Weighted clusters for the spin-1/2 XXZ model on the triangle-decorated hexagonal close-packed lattice, J = (1, 1, 1, 1), Δ = 0.5

Spins 1/2 sit on the infinite hexagonal close-packed lattice with an extra site joined to both ends of every bond. Its 3D cell has 14 sites (A1, A2, B1 to B6, C1 to C6), and A1(1,0,0) is A1 shifted by (1,0,0) cells. Each cell's 36 bonds form four symmetry classes:
class 1, J₁ = 1: A1–A1(1,0,0), A1–A1(0,1,0), A1–A1(1,1,0), A2–A2(1,0,0), A2–A2(0,1,0), A2–A2(1,1,0) (original bonds, making sheets)
class 2, J₂ = 1: A1–B1, A1–B1(1,1,0), A1–B5, A1–B5(1,0,0), A1–B6, A1–B6(0,−1,0), A2–B2, A2–B2(0,−1,0), A2–B3, A2–B3(−1,0,0), A2–B4, A2–B4(−1,−1,0) (making sheets)
class 3, J₃ = 1: A1–A2, A1–A2(−1,0,0), A1–A2(0,1,0), A1–A2(0,0,−1), A1–A2(−1,0,−1), A1–A2(0,1,−1) (original bonds, making a connected net)
class 4, J₄ = 1: A1–C1(−1,0,−1), A1–C2, A1–C3(0,1,−1), A1–C4(0,0,−1), A1–C5(−1,0,0), A1–C6, A2–C1, A2–C2(0,−1,0), A2–C3, A2–C4, A2–C5, A2–C6 (making a connected net)
H = Σ J (SˣᵢSˣⱼ + SʸᵢSʸⱼ + Δ SᶻᵢSᶻⱼ) counts each bond once, with Δ = 0.5 and ħ = 1. Bound the ground-state energy per site, e.

Bounds are rounded outwards (lower ones down, upper ones up). Gaps and percentages come from the printed numbers.

Let t₁, t₂, t₃, t₄ be the means of ⟨SˣSˣ + SʸSʸ⟩ over each class and z₁, z₂, z₃, z₄ those of ⟨SᶻSᶻ⟩ over each class. Then e = (3/7)t₁ + (6/7)t₂ + (3/7)t₃ + (6/7)t₄ + (3/14)z₁ + (3/7)z₂ + (3/14)z₃ + (3/7)z₄. One bond splits by its total Sᶻ, with levels −0.625, 0.375, 0.125. Term by term, e ≥ −(18/7) × 0.625 > −1.6072.

Any state bounds e from above. These repeat a unit along the given cell vectors, perhaps with commuting or disjoint gates on top, so that interval arithmetic can evaluate them on the infinite lattice.
optimized unit | repeated by | e ≤
28 unentangled spins | (1,2,0) (1,1,−1) (1,0,0) | −0.2901
28 spins with 72 commuting gates exp(−iθSᶻSᶻ), one a bond, in local axes | (1,2,0) (1,1,−1) (1,0,0) | −0.3266
one 16-site and twelve 1-site clusters | (1,2,0) (1,1,−1) (1,0,0) | −0.3039
one 14-site cluster joined by two 4-site gates | (1,0,0) (0,1,0) (0,0,1) | −0.3191

For Anderson's cluster bound, spread one cell's total couplings, 6 for t₁, 12 for t₂, 6 for t₃, 12 for t₄, 3 for z₁, 6 for z₂, 3 for z₃ and 6 for z₄, over the matching terms in a cluster, to make an operator W. Averaged over its symmetry copies, ⟨W⟩ = 14e in the ground state, so e ≥ λ/14 for its lowest eigenvalue λ. The weights can be tuned, and other terms added with weights that cancel over equivalent places, since neither changes that average. These are five of 37 clusters tried with tuned weights, each the best trade-off of bound and simplicity in its size range, except III, picked as a weaker contrast:
I, a class-4 bond with six of its 23 neighbours: A1, C1(−1,0,−1), A2(−1,0,−1), C5(−1,0,0), A1(−1,0,0), A1(−1,−1,0), B1, B5
II, B1 with its two neighbours and seven further sites: B1, A1(−1,−1,0), A1, A1(−1,0,0), B5, B6(−1,−1,0), A2(−1,0,0), A2(−1,0,−1), C5(−1,0,0), C1(−1,0,−1)
III, a tetrahedron with seven of its 67 neighbours: A1, A2, A2(−1,0,0), A2(0,1,0), A1(0,0,1), C2, C6, C5(−1,0,0), B2, B3(−1,0,0), B4(−1,0,0)
IV, B1 with its two neighbours and nine further sites: B1, A1, A1(−1,−1,0), A1(−1,0,0), A2(−1,0,0), A2(−1,0,−1), B5, B6(−1,−1,0), C5(−1,0,0), C1(−1,0,−1), C2(−1,−1,0), C3(−1,0,−1)
V, a class-1 triangle with eleven of its 56 neighbours: A1, A1(1,0,0), A1(0,−1,0), A2, A2(0,0,−1), B1(1,0,0), B5(1,0,0), B6(0,−1,0), C5, C6, C1(0,0,−1), C2(0,−1,0), C3(0,0,−1), C4(0,0,−1)

The table has certified lower bounds on e, with the number of free weights in brackets. The gap is from a row's best bound to the best trial state's energy, relative to that energy's magnitude, 0.3266.
cluster | sites | bonds by class | equal weights | tuned weights | added pair terms | added four-site terms | gap | seconds
I | 8 | 3+4+3+3 | −0.6560 | −0.4780 (10) | −0.4704 (14) | −0.4645 (101) | 42% | 1
II | 10 | 3+6+6+4 | −0.5918 | −0.4550 (10) | −0.4540 (16) | not run | 39% | 1
III | 11 | 3+6+6+6 | −0.5354 | −0.4783 (4) | −0.4773 (6) | not run | 46% | 0.7
IV | 12 | 3+6+6+8 | −0.5030 | −0.4493 (10) | −0.4490 (20) | not run | 37% | 3
V | 14 | 3+6+6+12 | −0.4611 | −0.4469 (2) | none free | not run | 37% | 5
On V, tuned weights close 11% of the gap from −0.4611 and added pair terms none. The 10 sites of II beat the 11 of III by 0.0233.

Number the sites of IV from 1 to 12. Each row's terms share its weight evenly.
for | terms | equal weight | mean in a ground state of that W | tuned weight
t₁ | 2–3 | 2 | 0.112 | 2.94
t₁ | 2–4, 3–4 | 4 | −0.019 | 3.06
t₂ | 1–2, 1–3 | 4 | −0.290 | 6.1
t₂ | 2–7, 3–8 | 4 | −0.163 | 3.91
t₂ | 4–7, 4–8 | 4 | −0.271 | 1.99
t₃ | 2–5, 2–6, 3–5, 3–6 | 4 | 0.085 | 5.83
t₃ | 4–5, 4–6 | 2 | −0.089 | 0.17
t₄ | 2–9, 2–10, 3–11, 3–12 | 6 | −0.214 | 8.15
t₄ | 5–9, 5–11, 6–10, 6–12 | 6 | −0.319 | 3.85
z₁ | 2–3 | 1 | 0.028 | 1.44
z₁ | 2–4, 3–4 | 2 | −0.004 | 1.56
z₂ | 1–2, 1–3 | 2 | −0.116 | 2.98
z₂ | 2–7, 3–8 | 2 | −0.055 | 2.75
z₂ | 4–7, 4–8 | 2 | −0.153 | 0.27
z₃ | 2–5, 2–6, 3–5, 3–6 | 2 | 0.016 | 2.88
z₃ | 4–5, 4–6 | 1 | −0.025 | 0.12
z₄ | 2–9, 2–10, 3–11, 3–12 | 3 | −0.067 | 5.29
z₄ | 5–9, 5–11, 6–10, 6–12 | 3 | −0.147 | 0.71
Equal weights let t₂ be −0.290 on 1–2 but −0.163 on the equivalent 2–7. Tuning gives these two terms the weights 3.1 and 2.0, and both means become −0.222 in a mixture of the tuned W's lowest states. For total Sᶻ = 0, 1, 2, 3, 4, W's lowest levels are −6.2894, −6.2895, −6.2825, −6.2119, −6.0850, and no other sector goes below the least of them. With these rounded weights, interval Cholesky factorization proves W ≥ −6.2895, so e ≥ −0.4493.

The best lower bound is the table's entry for V with tuned weights, whose certificate isn't printed. So −0.4469 ≤ e ≤ −0.3266, which is 0.0365 to 0.1568 below the unentangled state's −0.2901.
uncertified mean | optimum of cluster V | best trial state | difference × coefficient in e
t₁ | 0.0232 | 0.0096 | −0.0058
t₂ | −0.2255 | −0.1784 | 0.0404
t₃ | 0.0600 | −0.0387 | −0.0423
t₄ | −0.2477 | −0.1565 | 0.0782
z₁ | −0.0078 | −0.0031 | 0.0010
z₂ | −0.0849 | −0.0303 | 0.0234
z₃ | 0.0099 | −0.0054 | −0.0033
z₄ | −0.0955 | −0.0287 | 0.0286
The last column adds up to 0.1202, which differs from cluster V's gap of 0.1203 owing to rounding.

Retuning cluster IV, without added terms, at other values of Δ gives these bounds, beside some of its uncertified means:
Δ | e ≥ | z₁ | z₂ | z₃ | z₄
−0.1 | −0.3633 | 0.01 | −0.09 | 0.02 | −0.08
0.1 | −0.3903 | 0.004 | −0.09 | 0.02 | −0.09
0.3 | −0.4189 | −0.002 | −0.09 | 0.01 | −0.09
0.7 | −0.4811 | −0.01 | −0.09 | −0.004 | −0.09
0.9 | −0.5144 | −0.01 | −0.09 | −0.01 | −0.10
1.3 | −0.5872 | 0.02 | −0.12 | 0.03 | −0.13
Used as a trial state at another Δ, the original ground state has energy e + ((3/7)z₁ + (6/7)z₂ + (3/7)z₃ + (6/7)z₄)(Δ − 0.5), which can't be below that row's bound. Since e ≤ −0.3266, Δ = 1.3 gives (3/7)z₁ + (6/7)z₂ + (3/7)z₃ + (6/7)z₄ ≥ (−0.5872 + 0.3266)/0.8 ≥ −0.326 and Δ = −0.1 gives (3/7)z₁ + (6/7)z₂ + (3/7)z₃ + (6/7)z₄ ≤ (−0.3633 + 0.3266)/(−0.6) ≤ 0.062.